Completing the square for a cosh-type well on the line

(a) A particle on the line has H = −d²/dx² + V with V = cosh⁴x (ħ²/2m = 1). E₀ is its lowest energy. Bound E₀ from below by factorizing H, and from above by a trial state.
(b) As in (a), with V = 4 cosh⁴x.

Bounds are rounded outwards (lower ones down, upper ones up). Gaps, and the percentages by which bounds miss, come from the rounded numbers as printed.

(a) The ground state has no node, so work among even states. Put y = sech²x ∈ (0, 1], so that y′ = −2y tanh x, tanh²x = 1 − y and V = 1/y².

For real W(x), integrating ‖ψ′ + Wψ‖² by parts gives H = A†A + U, with A = d/dx + W and U = V + W′ − W². As A†A ≥ 0, E₀ ≥ inf U, and a number lies under U if the difference can be written with no negative term.

With W = a tanh x, U = 1/y² − a² + (a² + a)y, and inf U is largest near a = 1.66. For W = 2 tanh x,
  W′ = 2y and W² = 4 − 4y
  U = 1/y² − 4 + 6y
  y²(U − 11/5) = 1 − 31y²/5 + 6y³ = (y − 2/3)²(1 + 6y) + (4/5)(y − 5/6)² ≥ 0
so E₀ ≥ 11/5 = 2.2.

With W = (a/y + b) tanh x, U = (1 − a²)/y² + (a² − 2ab + 2a)/y + 2ab − b² − a + (b² + b)y, and inf U is largest near a = 1.00 and b = 0.919. For W = (1/y + 7/8) tanh x,
  W′ = 2/y − 1 + 7y/8 and W² = 1/y² + 3/(4y) − 63/64 − 49y/64
  U = 5/(4y) − 1/64 + 105y/64
  y(U − 1273/448) = 5/4 − 20y/7 + 105y²/64 = (80/49)(y − 7/8)² + 25y²/3136 ≥ 0
so E₀ ≥ 1273/448 > 2.841.

With W = (a/y + b + ky) tanh x, U = (1 − a²)/y² + (a² − 2ab + 2a)/y + 2ab − 2ak − b² − a + (2ak + b² − 2bk + b − 2k)y + (2bk − k² + 3k)y² + k²y³, and inf U is largest near a = 1.00, b = 1.21 and k = −0.281. For W = (1/y + 6/5 − 27y/100) tanh x,
  W′ = 2/y − 1 + 87y/50 − 81y²/100 and W² = 1/y² + 7/(5y) − 3/2 − 387y/250 + 7209y²/10000 − 729y³/10000
  U = 3/(5y) + 1/2 + 411y/125 − 15309y²/10000 + 729y³/10000
  y(U − 293/100) = 3/5 − 243y/100 + 411y²/125 − 15309y³/10000 + 729y⁴/10000 = (1 − y)[(y − 2/3)²(53991/40000 − 729y/10000) + 1/10000 + 21y/10000 + 441y²/40000] ≥ 0
so E₀ ≥ 293/100 = 2.93.

Upper bound. The mean energy of any trial state is at least E₀. The state ψ = (sech x)^a has ⟨yⁿ⁺¹⟩/⟨yⁿ⟩ = 2(a + n)/(2a + 2n + 1), and kinetic energy a²/(2a + 1). So ⟨H⟩ = a²/(2a + 1) + (2a − 1)(2a − 3)/(4(a − 1)(a − 2)), which has a minimum near a = 3.30, and a = 3 gives E₀ ≤ 9/7 + 15/8 = 177/56 < 3.161.

A more flexible state does better. Take ψ = (1 − y/2)φ with φ = sech⁴x, so that ψ′/φ = (3y − 4) tanh x. Averaging over the normalized φ², ⟨yⁿ⁺¹⟩/⟨yⁿ⟩ = 2(n + 4)/(2n + 9), so ⟨1/y²⟩ = 35/24, ⟨1/y⟩ = 7/6, ⟨y⟩ = 8/9, ⟨y²⟩ = 80/99 and ⟨y³⟩ = 320/429. Then
  norm = ⟨1 − y + y²/4⟩ = 1 − 8/9 + 20/99 = 31/99
  kinetic = ⟨16 − 40y + 33y² − 9y³⟩ = 16 − 320/9 + 80/3 − 960/143 = 512/1287
  potential = ⟨1/y² − 1/y + 1/4⟩ = 35/24 − 7/6 + 1/4 = 13/24
and E₀ ≤ (512/1287 + 13/24)/(31/99) = 9673/3224 < 3.001.

So 2.930 ≤ E₀ ≤ 3.001, a gap of 3.6% of the zero-point energy (1.95). Numerically (uncertified) E₀ ≈ 2.9454. On the same scale the lower bounds 2.200, 2.841 and 2.930 miss it by 38%, 5.4% and 0.79%, and the upper bounds 3.161 and 3.001 by 11% and 2.9%. In the numerical state, and for the last W, ⟨A†A⟩ makes up 1% of E₀ − 293/100 and ⟨U − 293/100⟩ the other 99%.

(b) Put y = sech²x ∈ (0, 1], so that y′ = −2y tanh x, tanh²x = 1 − y and V = 4/y².

With W = a tanh x, U = 4/y² − a² + (a² + a)y, and inf U is largest near a = 3.08. For W = 3 tanh x,
  W′ = 3y and W² = 9 − 9y
  U = 4/y² − 9 + 12y
  y²(U − 20/3) = 4 − 47y²/3 + 12y³ = (y − 7/8)²(709/136 + 12y) + (49/408)(y − 15/56)² ≥ 0
so E₀ ≥ 20/3 > 6.666.

With W = (a/y + b) tanh x, U = (4 − a²)/y² + (a² − 2ab + 2a)/y + 2ab − b² − a + (b² + b)y, and inf U is largest near a = 2.00 and b = 1.37. For W = (2/y + 4/3) tanh x,
  W′ = 4/y − 2 + 4y/3 and W² = 4/y² + 4/(3y) − 32/9 − 16y/9
  U = 8/(3y) + 14/9 + 28y/9
  y(U − 2369/324) = 8/3 − 1865y/324 + 28y²/9 = (28/9)(y − 11/12)² + (17/324)(1 − y) ≥ 0
so E₀ ≥ 2369/324 > 7.311.

Upper bound. The state ψ = (sech x)^a has ⟨yⁿ⁺¹⟩/⟨yⁿ⟩ = 2(a + n)/(2a + 2n + 1), and kinetic energy a²/(2a + 1). So ⟨H⟩ = a²/(2a + 1) + (2a − 1)(2a − 3)/((a − 1)(a − 2)), which has a minimum near a = 4.67, and a = 5 gives E₀ ≤ 25/11 + 21/4 = 331/44 < 7.523.

A more flexible state does better. Take ψ = (1 − 2y/3)φ with φ = (sech x)^(13/2), so that ψ′/φ = (17y/3 − 13/2) tanh x. Averaging over the normalized φ², ⟨yⁿ⁺¹⟩/⟨yⁿ⟩ = (2n + 13)/(2(n + 7)), so ⟨1/y²⟩ = 40/33, ⟨1/y⟩ = 12/11, ⟨y⟩ = 13/14, ⟨y²⟩ = 195/224 and ⟨y³⟩ = 1105/1344. Then
  norm = ⟨1 − 4y/3 + 4y²/9⟩ = 1 − 26/21 + 65/168 = 25/168
  kinetic = ⟨169/4 − 1391y/12 + 952y²/9 − 289y³/9⟩ = 169/4 − 18083/168 + 1105/12 − 319345/12096 = 3575/12096
  potential = ⟨4/y² − 16/(3y) + 16/9⟩ = 160/33 − 64/11 + 16/9 = 80/99
and E₀ ≤ (3575/12096 + 80/99)/(25/168) = 29369/3960 < 7.417.

So 7.311 ≤ E₀ ≤ 7.417, a gap of 3.1% of the zero-point energy (3.40). Numerically (uncertified) E₀ ≈ 7.3969. On the same scale the lower bounds 6.666 and 7.311 miss it by 21% and 2.5%, and the upper bounds 7.523 and 7.417 by 3.7% and 0.59%. In the numerical state, and for the last W, ⟨A†A⟩ makes up 3% of E₀ − 2369/324 and ⟨U − 2369/324⟩ the other 97%.